An exciton on an ionized donor: a lower bound from the local energy, built term by term

Particles 1 and 2 move with masses 1 and 10 and charges −1 and 1, around a fixed particle 3 of charge 1. The distances of 1 and 2 from 3 are a and b, and from each other u. Throughout, ∇² stands for Σ∇ᵢ²/mᵢ and ∇f·∇g for Σ∇ᵢf·∇ᵢg/mᵢ, summed over the moving particles. E is the ground-state energy. In units with ħ = 1, in which the Coulomb energy of unit charges at unit distance is 1,
  H = −∇²/2 + V, with V = −1/a + 1/b − 1/u.
A large variational calculation gives E ≈ −0.540099 (computed), and the continuum starts at −0.5. The task is to prove a lower bound without a basis set.

The configurations are |a − b| ≤ u ≤ a + b. The cosines of the triangle's angles at 1, 2 and 3 are c₁ = (a² + u² − b²)/(2au), c₂ = (b² + u² − a²)/(2bu) and c = (a² + b² − u²)/(2ab). The lowest state is unique and has no nodes, so it is a function of a, b and u. With Δ = ∇²,
  |∇a|² = 1, |∇b|² = 1/10, |∇u|² = 11/10, ∇a·∇b = 0, ∇a·∇u = c₁, ∇b·∇u = c₂/10, Δa = 2/a, Δb = 1/(5b), Δu = 11/(5u).

The local energy of φ = exp(−S) is
  W = Hφ/φ = V + ΔS/2 − |∇S|²/2.
For any state ψ of this form, integration by parts gives ⟨ψ|H − W|ψ⟩ = ∫|∇ψ − ψ∇φ/φ|²/2 ≥ 0, so E ≥ inf W (Barta's inequality). Here S must be finite inside the region. It may have cusps, but no kink across a surface, which would add a delta function to W. W is concave in the coefficients of S, so optimizing them is a convex problem with one constraint for each configuration, and only a few constraints are active. Adding a multiple of f to S changes W at the rate Δf/2 − ∇S·∇f. It can raise the best bound by at most its coefficient times the sum of these rates, weighted by the active constraints' Lagrange multipliers. Limits are for ε → 0⁺. Where W diverges, the constraint is that its leading coefficient is not negative, and the rates are those of that coefficient. The rates use the printed coefficients. Multipliers and optimized values are only computed. The multipliers add up to 1, apart from those where W diverges, and negligible ones are left out. “Proved” means that W ≥ the bound, with its denominators cleared, was verified rigorously for all configurations by Bernstein subdivision. Proved bounds are rounded down, and the gaps and their percentages come from the bounds and E as printed.

Start with S = αa + βb + γu, for which
  W = (α − 1)/a + (β + 10)/(10b) + (11γ − 10)/(10u) − α²/2 − β²/20 − 11γ²/20 − αγc₁ − βγc₂/10.
With γ = 0.91, β = 0 and α = 1, E ≥ −1.87 is proved, which leaves a gap of 1.3 to the computed E.
At the optimum, the active constraints are:
  (1) a = 2, b = 1/ε, u = 1/ε + 2 (particle 2 far away, in line on opposite sides of 3): W → −α²/2 − αγ − β²/20 − βγ/10 − 11γ²/20 + α/2 − 1/2, multiplier 0.5
  (2) a = 1/ε + 2, b = 1/ε, u = 2 (both far away, in line on the same side of 3): W → −α²/2 − αγ − β²/20 + βγ/10 − 11γ²/20 + 11γ/20 − 1/2, multiplier 0.5
  (3) a = ε, b = 2 + ε, u = 2 (particle 1 at 3, in line on the same side of 3): εW → α − 1, multiplier 1.7
  (4) a = 2 + ε, b = 2, u = ε (particles 1 and 2 together): εW → 1.1γ − 1, multiplier 1.6
Constraint (1) lies on a = ℓ, b = 1/ε, u = 1/ε + ℓ for some ℓ, where
  W → (α − 1)/ℓ − (α + γ)²/2 − (β + γ)²/20.

Each new term comes from a scan of simple ones, with constants sized from the variational wave function. Every candidate in turn is added, with all the coefficients roughly optimized, and one is picked by how much of the gap it closes, with a penalty for a long Δf. The other candidates shown are sampled afterwards, favouring those that gain, but leaving out any that beat it or nearly tie. Pairs of the candidates shown are tried too, though some may be skipped. A pair is kept only if it looks clearly better than those tried that include the term picked and have no tiny coefficient. The search also tries dropping a term that it added earlier, or changing any constant in it. These tries are reported only when they are adopted.

Round 1. About 190 candidates are tried for a term δf, including these:
  f = au/(a + b + u), Δf = (a⁴ + 22a³b − 2a³u + 31a²b² − a²u² − 20ab²u − 10b⁴ + 30b²u² + 20bu³)/(10abu(a + b + u)²).
  f = u/(5 + a + b), Δf = 11/(5u(5 + a + b)) − (10c₁ + c₂)/(5(5 + a + b)²) − 2u/(a(5 + a + b)²) − u/(5b(5 + a + b)²) + 11u/(5(5 + a + b)³).
  f = a²/(b + u), Δf = 6/(b + u) − a²/(5b(b + u)²) − 11a²/(5u(b + u)²) − 4ac₁/(b + u)² + 2a²(6 + c₂)/(5(b + u)³).
  f = ln(5 + a² + b² + u²), Δf = 2(165 + 14a² + 41b² + 11u²)/(5(5 + a² + b² + u²)²).
  f = (b − u)²/(2 + a), Δf = 2(b − u)/(5b(2 + a)) − 22(b − u)/(5u(2 + a)) + 2(6 − c₂)/(5(2 + a)) − 2(b − u)²/(a(2 + a)²) + 4c₁(b − u)/(2 + a)² + 2(b − u)²/(2 + a)³.
  f = ln(3 − a + b + u), Δf = −2/(a(3 − a + b + u)) + 1/(5b(3 − a + b + u)) + 11/(5u(3 − a + b + u)) − (11 − 10c₁ + c₂)/(5(3 − a + b + u)²).
With all the coefficients optimized again:
  f | rates at (1), (2), (3), (4) | weighted sum | best δ | bound
  au/(a + b + u) | −0.71, −0.73, 0.5, 0.55 | 1.0 | 0.55 | −1.37
  u/(5 + a + b) | 0, 0, −0.041, 0.12 | 0.12 | no gain (meaning under about 1% of what is left to gain)
  a²/(b + u) | 0, −2.5, 0, −1.1 | −3.0 | −0.16 | −1.61
  ln(5 + a² + b² + u²) | 0, 0, 0, 0 | 0 | no gain
  (b − u)²/(2 + a) | −1.5, 5.0, 0, −1.1 | −0.01 | no gain
  ln(3 − a + b + u) | 0, 0.18, −0.14, 0.37 | 0.44 | 2.7 | −1.82
Keep au/(a + b + u), so that S = αa + βb + γu + δau/(a + b + u).
With δ = 0.55, γ = 0.64, β = 0.1 and α = 0.73, E ≥ −1.39 is proved, which leaves a gap of 0.85.
At the optimum, the active constraints are:
  (1) a = 1/ε, b = 1/ε, u = 2/ε (both far away, in line on opposite sides of 3): W → −α²/2 − αγ − αδ/2 − β²/20 − βγ/10 − 11γ²/20 − γδ/2 − δ²/8, multiplier 0.8
  (2) a = 2/ε, b = 1/ε, u = 1/ε (both far away, in line on the same side of 3): W → −α²/2 − αγ − αδ/2 − β²/20 + βγ/10 + βδ/20 − 11γ²/20 − 11γδ/20 − 11δ²/80, multiplier 0.2
  (3) a = ε, b = 2 + ε, u = 2 (particle 1 at 3, in line on the same side of 3): εW → α + δ/2 − 1, multiplier 0.98
  (4) a = ε, b = 1.42ε, u = 0.42ε (both at 3, in line on the same side of 3): the coefficient of 1/ε in W, multiplier 0.65

Round 2. About 180 candidates are tried for a term ηf, including these:
  f = ln(0.5 + a − b + u), Δf = 2/(a(0.5 + a − b + u)) − 1/(5b(0.5 + a − b + u)) + 11/(5u(0.5 + a − b + u)) − (11 + 10c₁ − c₂)/(5(0.5 + a − b + u)²).
  f = 1/(5 + a + u), Δf = −2/(a(5 + a + u)²) − 11/(5u(5 + a + u)²) + (21 + 20c₁)/(5(5 + a + u)³).
  f = u²/(a + b), Δf = 33/(5(a + b)) − 2u²/(a(a + b)²) − u²/(5b(a + b)²) − 2u(10c₁ + c₂)/(5(a + b)²) + 11u²/(5(a + b)³).
  f = (a − b)²/(10 + u), Δf = 4(a − b)/(a(10 + u)) − 2(a − b)/(5b(10 + u)) + 11/(5(10 + u)) − 11(a − b)²/(5u(10 + u)²) + 2(a − b)(c₂ − 10c₁)/(5(10 + u)²) + 11(a − b)²/(5(10 + u)³).
  f = u²/(20 + a + b + u), Δf = 33/(5(20 + a + b + u)) − 2u²/(a(20 + a + b + u)²) − u²/(5b(20 + a + b + u)²) − u(33 + 20c₁ + 2c₂)/(5(20 + a + b + u)²) + 2u²(11 + 10c₁ + c₂)/(5(20 + a + b + u)³).
With all the coefficients optimized again:
  f | rates at (1), (2), (3), (4) | weighted sum | best η | bound
  ln(0.5 + a − b + u) | 0, 0, 2, 7.1 | 6.6 | 0.24 | −0.83
  1/(5 + a + u) | 0, 0, −0.020, −0.14 | −0.11 | −16 | −0.69
  u²/(a + b) | −1.7, −0.98, −1, 1.5 | −1.6 | −0.019 | −1.36
  (a − b)²/(10 + u) | 0, −1.7, −0.33, 0 | −0.66 | no gain
  u²/(20 + a + b + u) | −0.86, −0.66, −0.0069, 0 | −0.83 | −1.1 | −1.29
Keep 1/(5 + a + u), so that S = αa + βb + γu + δau/(a + b + u) + η/(5 + a + u).
With η = −17, δ = 2.02, γ = −0.1, β = 0.5 and α = 0.03, E ≥ −0.691 is proved, which leaves a gap of 0.15.
At the optimum, the active constraints are:
  (1) a = 0.846, b = 2.246, u = 3 (148° apart as seen from 3): multiplier 0.43
  (2) a = 0.89, b = 1.44, u = 0.93 (39° apart as seen from 3): multiplier 0.34
  (3) a = 3.26, b = 2.41, u = 0.85 (in line on the same side of 3): multiplier 0.18
  (4) a = 0.5, b = 1, u = 0.5 (in line on the same side of 3): multiplier 0.05
  (5) a = 1/ε, b = 1/ε + ε, u = ε (particles 1 and 2 together, both far away): εW → 1.1γ + 0.55δ − 1, multiplier 0.099

Round 3. About 180 candidates are tried for a term ζf, including these:
  f = (u − a)²/(1 + a + u)³, Δf = −4(u − a)/(a(1 + a + u)³) + 22(u − a)/(5u(1 + a + u)³) + (21 − 20c₁)/(5(1 + a + u)³) − 6(u − a)²/(a(1 + a + u)⁴) − 33(u − a)²/(5u(1 + a + u)⁴) − 6(u − a)/(5(1 + a + u)⁴) + 6(21 + 20c₁)(u − a)²/(5(1 + a + u)⁵).
  f = (b − u)²/(2 + b + u)², Δf = 2(b − u)/(5b(2 + b + u)²) − 22(b − u)/(5u(2 + b + u)²) + 2(6 − c₂)/(5(2 + b + u)²) − 2(b − u)²/(5b(2 + b + u)³) − 22(b − u)²/(5u(2 + b + u)³) + 8(b − u)/(2 + b + u)³ + 6(6 + c₂)(b − u)²/(5(2 + b + u)⁴).
  f = b²/(2 + a + b + u), Δf = 3/(5(2 + a + b + u)) − 2b²/(a(2 + a + b + u)²) − 11b²/(5u(2 + a + b + u)²) − b(3 + 2c₂)/(5(2 + a + b + u)²) + 2b²(11 + 10c₁ + c₂)/(5(2 + a + b + u)³).
  f = 1/(20 + b + u), Δf = −1/(5b(20 + b + u)²) − 11/(5u(20 + b + u)²) + 2(6 + c₂)/(5(20 + b + u)³).
With all the coefficients optimized again:
  f | rates at (1), (2), (3), (4), (5) | weighted sum | best ζ | bound
  (u − a)²/(1 + a + u)³ | 0.039, 0.12, 0.040, 0.51, 0 | 0.090 | 0.95 | −0.633
  (b − u)²/(2 + b + u)² | −0.012, 0.043, 0.13, −0.072, 0 | 0.029 | 0.13 | −0.683
  b²/(2 + a + b + u) | 0.12, −0.065, 0.19, −0.25, −0.28 | 0.023 | 0.17 | −0.684
  1/(20 + b + u) | 0.0016, −0.0011, 0.00011, −0.0046, 0 | 0.00010 | no gain
Keep (u − a)²/(1 + a + u)³, so that S = αa + βb + γu + δau/(a + b + u) + η/(5 + a + u) + ζ(u − a)²/(1 + a + u)³.
With ζ = 0.95, η = −15, δ = 2, γ = −0.08, β = 0.5 and α = 0.04, E ≥ −0.637 is proved, which leaves a gap of 0.097.

So far, S = 0.04a + 0.5b − 0.08u + 2au/(a + b + u) − 15/(5 + a + u) + 0.95(u − a)²/(1 + a + u)³
gives E ≥ −0.637. The gap is 7.3% of the first one, and 240% of the binding energy. Optimized, all the terms give −0.633, and leaving out one that was added earlier would give:
  without au/(a + b + u): −1.86
  without 1/(5 + a + u): −1.37

The search went further. Those steps are left out, as each gained little or was not proved, but they did lead to a better bound. The best one proved is E ≥ −0.625, which leaves a gap of 0.085, and comes from
  S = 0.08a + 0.4b − 0.04u + 1.97au/(a + b + u) − 14/(5 + a + u) + 0.9(u − a)²/(1 + a + u)³ + 0.7b/(5 + a + u).